A nuclear rotor with a frozen quasiparticle at spin 33/2: bounds from sums of squares

A rigid core with rotational constants a_k = 6, 3, 1 carries a fixed angular momentum j = (0, 0, 13/2). Its energy is Σ a_k (S_k − j_k)², less the constant 42.25. On the 34 states of S = 33/2, with [S_x, S_y] = iS_z,
H = 6 S_x² + 3 S_y² + S_z² − 13 S_z.
Bound the lowest eigenvalue E.

Bounds are rounded outwards (lower ones down, upper ones up). Gaps and percentages come from the printed numbers, unless stated otherwise.

A coherent state along the unit vector n has ⟨S_x²⟩ = 264 n_x² + 8.25, so ⟨H⟩ = 1584 n_x² + 792 n_y² + 264 n_z² − 214.5 n_z + 82.5. At n = (0, 0, 1), E ≤ 132.00. At the unrounded minimum the curvatures of ⟨H⟩/S are 77.00 and 173.0, so harmonic fluctuations would lower its 132.000 by (√173.0 − √77.00)²/4, to 127.208 (uncertified). With m the projection on the unrounded best n, the states m = 31/2 and 29/2 lie 125 and 243 above m = 33/2, and |⟨33/2|H|29/2⟩| ≈ 34.5. Mixing m ≥ 29/2 gives E ≤ 127.206, m ≥ 25/2 gives E ≤ 126.935 and m ≥ 17/2 gives E ≤ 126.920.

Berezin–Lieb. H is an integral over coherent-state projectors, which resolve the identity, of a function found by S_x → 17.5 n_x and S_x² → 17.5·18 n_x² − 8.75. So E is at least that function's minimum on the sphere. The function is 1890 n_x² + 945 n_y² + 315 n_z² − 227.5 n_z − 87.5. Adding −201.6 (n² − 1) and completing squares, E ≥ −87.5 + 201.6 − 113.75²/113.4 ≥ −0.01.

Real squares. Adding −0.62 times the Casimir S_x² + S_y² + S_z² = 288.75 gives H − 179.025 = 5.38 S_x² + 2.38 S_y² + 0.38 S_z² − 13 S_z. Completing each square, E ≥ 179.025 − 6.5²/0.38 ≥ 67.84. Equality would need the sharp values S_x = 0, S_y = 0 and S_z ≈ 17.1, against ΔS_x ΔS_y ≥ |⟨S_z⟩|/2 ≈ 8.55.

Complex squares are positive too, and bring in the commutators:
A = 5.2892 S_x + 3.4796 iS_y, A†A = 27.97563664 S_x² + 12.10761616 S_y² − 18.40430032 S_z,
B = 0.2892 S_z − 4.7602, B†B = 0.08363664 S_z² − 2.75329968 S_z + 22.65950404.
With −0.7108 times the Casimir,
H − 205.2435 = 5.2892 S_x² + 2.2892 S_y² + 0.2892 S_z² − 13 S_z = A†A/5.2892 + B†B/0.2892 + r S_y² − 4.7602²/0.2892,
where r = 2.2892 − 3.4796²/5.2892 ≈ 7.9×10⁻⁵ > 0. So E ≥ 205.2435 − 4.7602²/0.2892 ≥ 126.891.

Diagonalization gives E ≤ 126.91975, which is about 5.08 below the best coherent state's 132.000. Gaps are shares of that 5.08. The ground state's unrounded moments give ⟨A†A/5.2892⟩ ≈ 0.00019, ⟨B†B/0.2892⟩ ≈ 0.027 and ⟨r S_y²⟩ ≈ 0.00099. The harmonic estimate is too high by 5.7%. The best sums of squares of polynomials of degree d in the spin give these bounds, beside the (uncertified) moments of their dual solutions. Each row has its own certificate, which isn't printed, so d = 1 can beat the rounded squares above.
d | operators | E ≥ | gap | ⟨S_x²⟩ | ⟨S_y²⟩ | ⟨S_z²⟩ | ⟨S_z⟩ | time
1 | 4 | 126.89213 | 0.54% | 5.41 | 12.51 | 270.83 | 16.46 | 20 ms
2 | 9 | 126.91974 | 0.00020% | 5.43 | 12.48 | 270.85 | 16.45 | 60 ms
exact | – | 126.91974 | – | 5.43 | 12.48 | 270.85 | 16.45 | –

For other spins, with the linear terms multiplied by S/16.5, the energy, that scale and each method's gap are below. The row S = 33/2 uses the figures above, and the others unrounded ones.
S | E ≤ | scale | Berezin–Lieb | real squares | d = 1 | d = 2
4 | 20.05 | 1.35 | 2464% | 1046% | 3.1% | 0.019%
8 | 47.05 | 2.53 | 2497% | 1126% | 0.77% | ≤0.01%
33/2 | 126.92 | 5.08 | 2499% | 1163% | 0.54% | 0.00020%
33 | 369.47 | 10.0 | 2496% | 1180% | 0.31% | ≤0.01%
66 | 1201.05 | 20.0 | 2494% | 1188% | 0.16% | ≤0.01%